Consistent marginals for a spin-½ chain with XX, XZ and ZX terms

Each site n ∈ ℤ has a spin ½, with Pauli matrices Xₙ, Yₙ, Zₙ, and

H = Σₙ [XₙXₙ₊₁ + 2 (XₙZₙ₊₁ + ZₙXₙ₊₁)].

Bound the ground-state energy per site, e, by requiring a cluster's density matrix to look translation invariant.

Gaps and percentages come from the printed, rounded numbers, unless stated otherwise.

On sites 1…5, sharing each term equally among its copies gives

K = (1/4) (X₁X₂ + X₂X₃ + X₃X₄ + X₄X₅) + (1/2) (X₁Z₂ + X₂Z₃ + X₃Z₄ + X₄Z₅ + Z₁X₂ + Z₂X₃ + Z₃X₄ + Z₄X₅),

whose translates add up to H. The lowest of the 32 levels of K is −2.92081. The lowest is a root of λ⁴ − 9λ² + 4. So e ≥ −2.9209 (bounds are verified and rounded outwards). Averaged over translations, the true state has the same reduced density matrix (marginal) on sites 1…4 and on 2…5, and minimizing ⟨K⟩ under that condition raises the bound to −2.8651. To see what matters, each row below requires one more operator to have the same mean on all its copies in the cluster. Each was picked for its gain and simplicity, from up to 13 tried at that step. Any last rows that gained almost nothing are left out.

operator | copies' means in the previous optimal density matrix | e ≥ | part of the full gain so far | lost if only this row is dropped (from unrounded values)
YₙYₙ₊₁ | 0.52, 0.28, 0.28, 0.52 | −2.8826 | 69% | 71%
YₙYₙ₊₂ | 0.0001, 0.034, 0.0001 | −2.8810 | 72% | 8%
XₙXₙ₊₁ | −0.405, −0.372, −0.372, −0.405 | −2.8801 | 73% | 20%
ZₙZₙ₊₁ | −0.106, −0.050, −0.050, −0.106 | −2.8694 | 92% | 19%

The multipliers of these conditions add terms that cancel between translates. Rounded, they give the certificate

K′ = 0.1 X₁X₂ + 0.4 X₂X₃ + 0.4 X₃X₄ + 0.1 X₄X₅ + 0.5 X₁Z₂ + 0.5 X₂Z₃ + 0.5 X₃Z₄ + 0.5 X₄Z₅ + 0.5 Z₁X₂ + 0.5 Z₂X₃ + 0.5 Z₃X₄ + 0.5 Z₄X₅ + 0.3 Y₁Y₂ − 0.3 Y₂Y₃ − 0.3 Y₃Y₄ + 0.3 Y₄Y₅ − 0.1 Y₁Y₃ + 0.2 Y₂Y₄ − 0.1 Y₃Y₅ − 0.2 Z₁Z₂ + 0.2 Z₂Z₃ + 0.2 Z₃Z₄ − 0.2 Z₄Z₅.

The lowest of the 32 levels of K′ is −2.87293. So e ≥ −2.8730. The last row's −2.8694 uses the multipliers before rounding, and the full −2.8651 uses all the conditions, in separate certificates.

Matrix-product states of bond dimension χ give e ≤ −2.799 (χ = 2) and −2.805 (χ = 4 to 32). The best product state found has −2.562, so the correlation energy is about 0.243. The table's three lower bounds impose no condition, equal means for the terms of H, and equal marginals. The gap from the third to −2.805 is given relative to the correlation energy.

cluster | states | no condition | terms of H | marginals | gap | time
1, 2 | 4 | −4.124 | −4.124 | −4.124 | 543% | 0.3 s
1, 2, 3 | 8 | −3 | −3 | −3 | 80% | 0.01 s
1…4 | 16 | −3.132 | −3.00001 | −3.00001 | 80% | 0.02 s
1…5 | 32 | −2.9209 | −2.869 | −2.8651 | 25% | 0.03 s
1…6 | 64 | −2.965 | −2.8651 | −2.8651 | 25% | 0.1 s
1…7 | 128 | −2.886 | −2.833 | −2.829 | 9.9% | 3 s

Hence −2.829 ≤ e ≤ −2.805. The lower bound comes from the marginals on sites 1…7, by a separate certificate that is not printed. On sites 1…7, operators outside H close 14% of the gap left at −2.833.

uncertified mean (a selection) | optimum on 5 spins | on 7 | trial state
XₙXₙ₊₁ | −0.379 | −0.404 | −0.437
XₙZₙ₊₁ | −0.622 | −0.606 | −0.592
ZₙXₙ₊₁ | −0.622 | −0.606 | −0.592
YₙYₙ₊₁ | 0.360 | 0.327 | 0.289
ZₙZₙ₊₁ | −0.068 | −0.101 | −0.141

The optimum has entropy 1.00 bits on sites 1…5 but 1.23 on 1…4, a drop that no translation-invariant state can have. On 1…7 the drop is 0.23 bits.

With coefficient g on O = ZₙXₙ₊₁, equal marginals within sites 1…6 and freshly optimized trial states with χ ≤ 16 give:

g | e ≥ | e ≤ | product state | gap | ⟨O⟩ at the optimum | in the trial state
0.5 | −1.965 | −1.944 | −1.846 | 21% | −0.570 | −0.548
1 | −2.256 | −2.224 | −2.081 | 22% | −0.594 | −0.568
2 | −2.8651 | −2.805 | −2.562 | 25% | −0.622 | −0.592
3 | −3.495 | −3.404 | −3.050 | 26% | −0.636 | −0.605
4 | −4.136 | −4.014 | −3.541 | 26% | −0.645 | −0.613